A one-dimensional cluster ABC with contact forces

The real line holds one particle A of mass 4, one particle B of mass 2 and one particle C of mass 1. H = Σpᵢ²/2mᵢ + Σgᵢⱼδ(xᵢ − xⱼ) over three pairs (ħ = 1), where g(AB) = −2, g(AC) = −4 and g(BC) = 1. Is ABC stable, and where is the bottom E of its spectrum?

Decimal bounds, including those on the margin of stability, are rounded outwards (lower ones down, upper ones up). Percentages come from the printed bounds.

A pair of reduced mass μ has the cusp exp(−κ|x|), with κ = −μg: κ(AB) = 2 × 4/3 = 8/3, κ(AC) = 4 × 4/5 = 16/5 and κ(BC) = −1 × 2/3 = −2/3. So AB is bound at −½ × 8/3 × 2 = −8/3 and AC is bound at −½ × 16/5 × 4 = −32/5.

Hall–Post: the internal kinetic energy is the sum of the pairs' relative ones with weights (mᵢ + mⱼ)/7, and each weight divides that pair's energy. Dropping the BC repulsion leaves E ≥ −(8/3)/(6/7) − (32/5)/(5/7) = −2716/225 ≥ −12.0712.

Barta: E is at least the least Hψ/ψ of any positive ψ. The product ψ of the three cusps cancels every δ, and decays in each gap at the rate a = Σκ of the pairs spanning it. With vᵢ = −∂ᵢ ln ψ/mᵢ, the three orderings up to reflection have
ordering | a | v | Hψ/ψ = −Σ½mv² | probability
ABC | 88/15, 38/15 | −22/15, 5/3, 38/15 | −968/225 − 25/9 − 722/225 = −463/45 | 5/26
ACB | 88/15, 2 | −22/15, 58/15, 1 | −968/225 − 1682/225 − 1 = −115/9 | 19/78
BAC | 2, 38/15 | −1, −2/15, 38/15 | −1 − 8/225 − 722/225 = −191/45 | 22/39
The least value, in ACB, proves E ≥ −115/9 ≥ −12.7778. The probabilities go as 1/Πa, and averaging gives E ≤ −4379/585 ≤ −7.4854.

The v need not be a gradient. Squaring ∂ᵢ + mᵢvᵢ proves E ≥ −max Σ½mv² whenever the separation speeds of two neighbours, before and after their exchange, add up to at least −2g: 4 for AB, 8 for AC and −2 for BC. The optimum rounds to this, with v reversed and negated in mirror images.
ordering | v | Σ½mv²
ABC | −1.3, 1.58, 2.06 | 7.9982
ACB | −1.13, 3.16, 0.68 | 8.009
BAC | −1.33, −0.21, 3.5 | 7.9821
In BAC, for instance, BA has 1.12 + 2.88 = 4 with ABC and AC has 3.71 + 4.29 = 8 with BCA. Hence E ≥ −8.009.

For an upper bound, let the rate in a gap depend freely on the two groups that it separates: a = 5.4 for A–BC, 2.2 for B–AC and 3 for C–AB.
ordering | probability, rounded to sum to 1 | v | Σ½mv² | contacts Σga
ABC | 0.2076 | −1.35, 1.2, 3 | 9.585 | −10.8 + 3 = −7.8
ACB | 0.2830 | −1.35, 3.2, 1.1 | 9.975 | −21.6 + 2.2 = −19.4
BAC | 0.5094 | −1.1, −0.2, 3 | 5.790 | −4.4 − 12 = −16.4
The unrounded entries give E ≤ −7.7020, and sums of 3, 8 and 24 such functions give −7.7448, −7.7922 and −7.7996 (0.71 s).

Against E ≤ −7.7996, relative gaps are 55% for Hall–Post, 64% for Barta and 2.5% for the unrounded v, whose bound is −7.9949 (70 ms). Dropping the BC repulsion lowers that to −9.198. Uncertified, the optimum's multipliers (and the trial state) give probability 0.437 (0.485) to BAC, 0.339 (0.302) to ACB and 0.224 (0.213) to ABC, while ⟨δ⟩ is 2.33 (2.24) for AB, 3.06 (3.06) for AC and 0.92 (1.13) for BC.

Thresholds are −32/5 for B + AC, −8/3 for C + AB and 0 for A + BC. So ABC is stable, by at least 1.3996 and at most 1.5949, against B + AC.